Band bottom of a rectangular array of quantum dots with plane group p2mg

A particle in the infinite continuum has H = −∇²/(4π²) + V. The cell is spanned by perpendicular vectors of lengths 1 and 0.8. With centres in fractional coordinates, V = −8 in discs of radius 0.08 centred at (0.05, 3/4), (0.45, 3/4), (0.55, 1/4) and (0.95, 1/4); V = −8 in discs of radius 0.12 centred at (1/4, 0) and (3/4, 0); and V = 0 elsewhere. Bound its least energy E₀.

Bounds are rounded outwards (lower ones down, upper ones up), and each term in a sum's upper bound is rounded up. Percentage widths come from the printed numbers.

The discs fill f = 4×π×0.08²/0.8 ≈ 0.100531 and 2×π×0.12²/0.8 ≈ 0.1130973 of the cell. So ⟨V⟩ ≈ −1.70903, its variance is σ² ≈ 10.75, and −8 ≤ E₀ ≤ −1.70. Wave vectors are listed in the reciprocal basis, so exp(2πi G·r) is periodic for integers G = (h, j), and |G|² = h² + 1.5625j². The ground state is periodic, and every wave but the constant has kinetic energy t = |G|² ≥ 1. Temple's bound fails, since 1 − 8 doesn't exceed ⟨V⟩. Capping all those t at 1 lowers H to 1 + V minus the projector on the constant. So E is a lower bound if 1 + V − E is positive, with harmonic mean at least 1. At E = −7.24 that mean is 1/(0.100531/0.24 + 0.1130973/0.24 + 0.7863717/8.24) ≈ 1.015.

The Fourier coefficients are V(G) = Σ V f F S, where F = 2J₁(x)/x at x = 2π|G| × radius, and S is the mean of exp(−2πi G·r) over the centres. Let w sum |V(G)|² over a set of equivalent G, so that by Parseval the w total σ². Among the first shells, it vanishes for (1, 0), (1, 2) and (3, 0). Off the constant, H ≥ t − 8, so by the Schur complement any E below −7 with Σ w/(t − 8 − E) ≤ ⟨V⟩ − E is a lower bound. Try E = −7.01, with F and w calculated from unrounded values:

G | count | t | x | F | S | w | w/(t − 0.99) ≤
(0, 1) | 2 | 1.5625 | 0.63, 0.94 | 0.951, 0.893 | 0, 1 | 1.3056 | 2.281
(1, 1) | 4 | 2.5625 | 0.80, 1.21 | 0.921, 0.829 | 0.309, 0 | 0.210 | 0.134
(2, 0) | 2 | 4 | 1.01, 1.51 | 0.879, 0.741 | 0.809, −1 | 0.0196 | 0.007
(2, 1) | 4 | 5.5625 | 1.19, 1.78 | 0.834, 0.654 | 0, −1 | 1.398 | 0.306
(0, 2) | 2 | 6.25 | 1.26, 1.88 | 0.815, 0.617 | −1, 1 | 0.0190 | 0.004

The remaining 7.80, or 73% of σ², has t ≥ 10.25 and adds at most 0.843. The total, 3.575, is under ⟨V⟩ − E ≥ 5.300, so E₀ ≥ −7.01, which beats −7.24.

Now keep all waves below t = Λ, and write [g] for a function's matrix in them. Schur's bound subtracts ([V²] − [V]²)/(Λ − 8 − E) from [V]. Capping the kinetic energy at Λ replaces [V] by [1/(Λ + V − E)]⁻¹ − Λ + E, since a positive g is at least [1/g]⁻¹. Either way, E is a lower bound if t plus that matrix has no eigenvalue below E.

waves | Λ | Ritz (upper) | Schur | capped | width/(⟨V⟩ − E₀) | time
1 | 1 | −1.70 | −8.57 | −7.24 | 259% | 5 ms
9 | 4 | −2.47 | −7.28 | −5.57 | 145% | 6 ms
23 | 10.25 | −3.18 | −4.85 | −4.26 | 51% | 8 ms
71 | 29 | −3.81 | −3.95 | −3.93 | 5.6% | 16 ms
199 | 80.6 | −3.839 | −3.865 | −3.864 | 1.2% | 73 ms
603 | 239 | −3.8441 | −3.8496 | −3.8495 | 0.25% | 0.7 s

So −3.8495 ≤ E₀ ≤ −3.8441. The table's percentages take ⟨V⟩ − E₀ as 2.13507. From 71 waves on, the width falls about as Λ^−1.5. The Ritz state has kinetic energy 2.0, and 4.5% and 68% of its weight in the two sets of discs, which fill 10% and 11%.

Second-order perturbation theory has Σw/t ≈ 0.836 + 0.082 + 0.005 + 0.251 + 0.003, plus at most 0.761. Its energy, in [−3.65, −2.88], is provably too high.

At other strengths:

V scaled by | ⟨V⟩ | capped, one wave | E₀ from 199 waves
−1 | 1.71 | 0.19 | [0.791, 0.799]
0.25 | −0.43 | −1.33 | [−0.546, −0.543]
1 | −1.71 | −7.24 | [−3.864, −3.839]
4 | −6.84 | −31.22 | [−25.55, −25.37]